Bose–Hubbard model on the hexagonal diamond lattice at fixed chemical potential: moment bootstrap

Each site of the infinite hexagonal diamond lattice (puckered honeycomb layers, joined by axial bonds) holds any number of bosons, n = b†b. A site has 3 layer bonds and 1 axial bond.
H = −Σ_layer (b_i†b_j + h.c.) − 2 Σ_axial (b_i†b_j + h.c.) + 4 Σ n_i(n_i − 1) − 5 Σ n_i.
Bound e, the lowest energy per site over all particle numbers.

Bounds and proved ranges are rounded outwards (lower ends down, upper ends up). Gaps come from the rounded bounds.

For a first lower bound, dropping (b_i − b_j)†(b_i − b_j) ≥ 0 from every bond leaves 4n(n − 1) − 10n on each site. For n = 0, 1, 2, … this convex function starts 0, −10, −12, −6, 8, so e ≥ −12.

Trial states give the upper bounds −8.493 from a mean-field product with ⟨n⟩ = 1.55 and |⟨b⟩| = 1.15; −8.596 from a product of clusters of 4 sites.

The bootstrap works with the moments of a large periodic lattice's ground state, which stays a ground state when averaged over the space group, complex conjugation and the global phase. Let 1 be a neighbour of site 0 across a layer bond and 2 be a neighbour across an axial bond, and average over the choices. Then
e = −5⟨n⟩ + 4⟨b†²b²⟩ − 3⟨b₀†b₁⟩ − 2⟨b₀†b₂⟩.
Minimizing this under constraints that the ground state obeys gives a lower bound. For any operators O, the matrix ⟨O†O′⟩ is positive (positivity), and ⟨[H, O]⟩ = 0 (stationarity). As no O can lower the energy, the matrix G(O, O′) = ½⟨O†[H, O′] + O′†[H, O]⟩ is positive too (stability). For example,
G(b, b) = 5⟨n⟩ − 8⟨b†²b²⟩ + 3⟨b₀†b₁⟩ + 2⟨b₀†b₂⟩
G(b†, b†) = −5 + 11⟨n⟩ + 8⟨b†²b²⟩ − 3⟨b₀†b₁⟩ − 2⟨b₀†b₂⟩
G(n, n) = 3⟨b₀†b₁⟩ + 2⟨b₀†b₂⟩
G(b², b²) = 2⟨b†²b²⟩ − 16⟨b†³b³⟩ + 6⟨b₀†²b₀b₁⟩ + 4⟨b₀†²b₀b₂⟩
G(b†b², b†b²) = −3⟨b†²b²⟩ − 19⟨b†³b³⟩ − 8⟨b†⁴b⁴⟩ + 6⟨b₀†²b₀b₁⟩ + 4⟨b₀†²b₀b₂⟩ + 3⟨b₀†³b₀²b₁⟩ + 2⟨b₀†³b₀²b₂⟩
G(b†², b†²) = −4 + 88⟨n⟩ + 94⟨b†²b²⟩ + 16⟨b†³b³⟩ − 12⟨b₀†b₁⟩ − 8⟨b₀†b₂⟩ − 6⟨b₀†²b₀b₁⟩ − 4⟨b₀†²b₀b₂⟩
G(b, b†b²) = −3⟨b†²b²⟩ − 8⟨b†³b³⟩ + 3⟨b₀†²b₀b₁⟩ + 2⟨b₀†²b₀b₂⟩

The first rung is positivity for the operators 1, b₀², b₀³, and b, b† and n on site 0 and its 4 neighbours. Later rungs add stationarity and stability, which grow with the moments in use, and these groups of operators with their adjoints (not counting any that the first rung has):
hops (8 operators): b_i†b_j, n_j on bonds at site 0
far (24 operators): b within two steps
two-step (36 operators): b_i†b_k for two-step paths that contain site 0
cubics (42 operators): b_i, n_i b_i, n_i b_j, b_i†b_j² on the hops' bonds
pairs (17 operators): b_i², b_i b_j there
quartics (25 operators): b_i†²b_i², b_i†²b_i b_j, n_i n_j there
integers: ⟨O†(n₀ − m)(n₀ − m − 1)O′⟩ is positive, for m = 0…3 and O of degree 2 or less
Each dual certificate is checked in interval arithmetic. Its residual is controlled by a priori bounds ⟨b†ᵏbᵏ⟩ ≤ 2.3, 2.9, 2.8, 3.0, … for k = 1, 2, …, which follow from G(bᵏ, bᵏ) ≥ 0.

Each row keeps the earlier constraints. Where there was a choice, the first column shows the gap that each candidate would leave, and the best was taken. Gaps to −8.596 are relative to the size of the best trial state's hopping energy, which is 6.64.
gap if added | added | moments | largest matrix | e ≥ | gap | seconds (other candidates excluded)
– | first rung | 11 | 6 | −12.251 | 55% | 0.02
– | stationarity and stability | 22 | 6 | −12.251 | 55% | 0.02
hops 12%, far 55%, two-step 28%, cubics 18%, pairs 55%, quartics 42%, integers 51% | hops | 87 | 14 | −9.422 | 12% | 0.04
far 12%, two-step 9.1%, cubics 8.3%, pairs 9.6%, quartics 7.4%, integers 12% | quartics | 193 | 39 | −9.087 | 7.4% | 0.1
far 7.3%, two-step 5.1%, cubics 6.7%, pairs 7.4%, integers 7.1% | two-step | 325 | 75 | −8.935 | 5.1% | 0.4
far 4.8%, cubics 4.6%, pairs 5.1%, integers 5.0% | cubics | 551 | 75 | −8.901 | 4.6% | 0.8
far 3.7%, pairs 4.6%, integers 4.5% | far | 740 | 75 | −8.842 | 3.7% | 2
pairs 3.7%, integers 3.7% | integers | 754 | 75 | −8.839 | 3.7% | 2
– | pairs | 754 | 75 | −8.839 | 3.7% | 2
The last rung has 89 stationarity equations. Its gap is 6.9% without stability, 5.2%* without quartics, 4.7% without cubics, 4.7% without two-step, 4.7% without hops, 4.5% without far, 3.8% without stationarity and still 3.7% without integers or without pairs. An asterisk means that the solver stalled short of the optimum, and the entry is the best that was certified with those constraints or some of them.

Some optimal moments of the first and last rungs follow. They are uncertified, and quantities at an optimum use their unrounded values. Extremizing a moment on the last rung, with the energy held below the best trial state's, proves a range for it. A dash marks a first-rung moment that isn't in e.
moment | first rung | last rung | proved range
⟨n⟩ | 1.75 | 1.57 | 1.45 to 1.68
⟨b†²b²⟩ | 1.31 | 1.45 | 1.18 to 1.69
⟨b₀†b₁⟩ | 1.75 | 1.33 | 1.14 to 1.43
⟨b₀†b₂⟩ | 1.75 | 1.39 | 1.18 to 1.49
⟨n₀n₁⟩ | – | 2.40 | 2.05 to 2.73
⟨b†³b³⟩ | – | 0.66 | 0.44 to 0.83
At the last optimum, G(b, b†b²)² ≤ G(b, b) G(b†b², b†b²) reads 1.37² ≤ 3.03 × 3.40. The density is strictly between 1 and 2, which excludes a Mott insulator of integer filling. In all, −8.839 ≤ e ≤ −8.596. Fitted to the last rung's moments, the operator A ≈ b₀ + 0.68n₀b₀ − 0.29 Σ_layer b_j − 0.84 Σ_axial b_j + 0.042n₀ Σ_layer b_j + 0.077n₀ Σ_axial b_j + 0.0011 Σ_layer n_j b_j − 0.35 Σ_axial n_j b_j has ⟨A†A⟩ = 0.0063 before rounding, against 1.6 for its first term alone, so its square is a nearly tight constraint.

With stationarity, stability, hops, quartics and two-step added, at other chemical potentials:
coefficient of Σ n | e ≥ | trial state's e | ⟨n⟩
−1 | −3.70 | −3.41 | 0.76 to 1.19
−3 | −6.05 | −5.74 | 1.03 to 1.46
−7 | −12.36 | −11.97 | 1.56 to 1.98
−9 | −16.29 | −15.88 | 1.82 to 2.24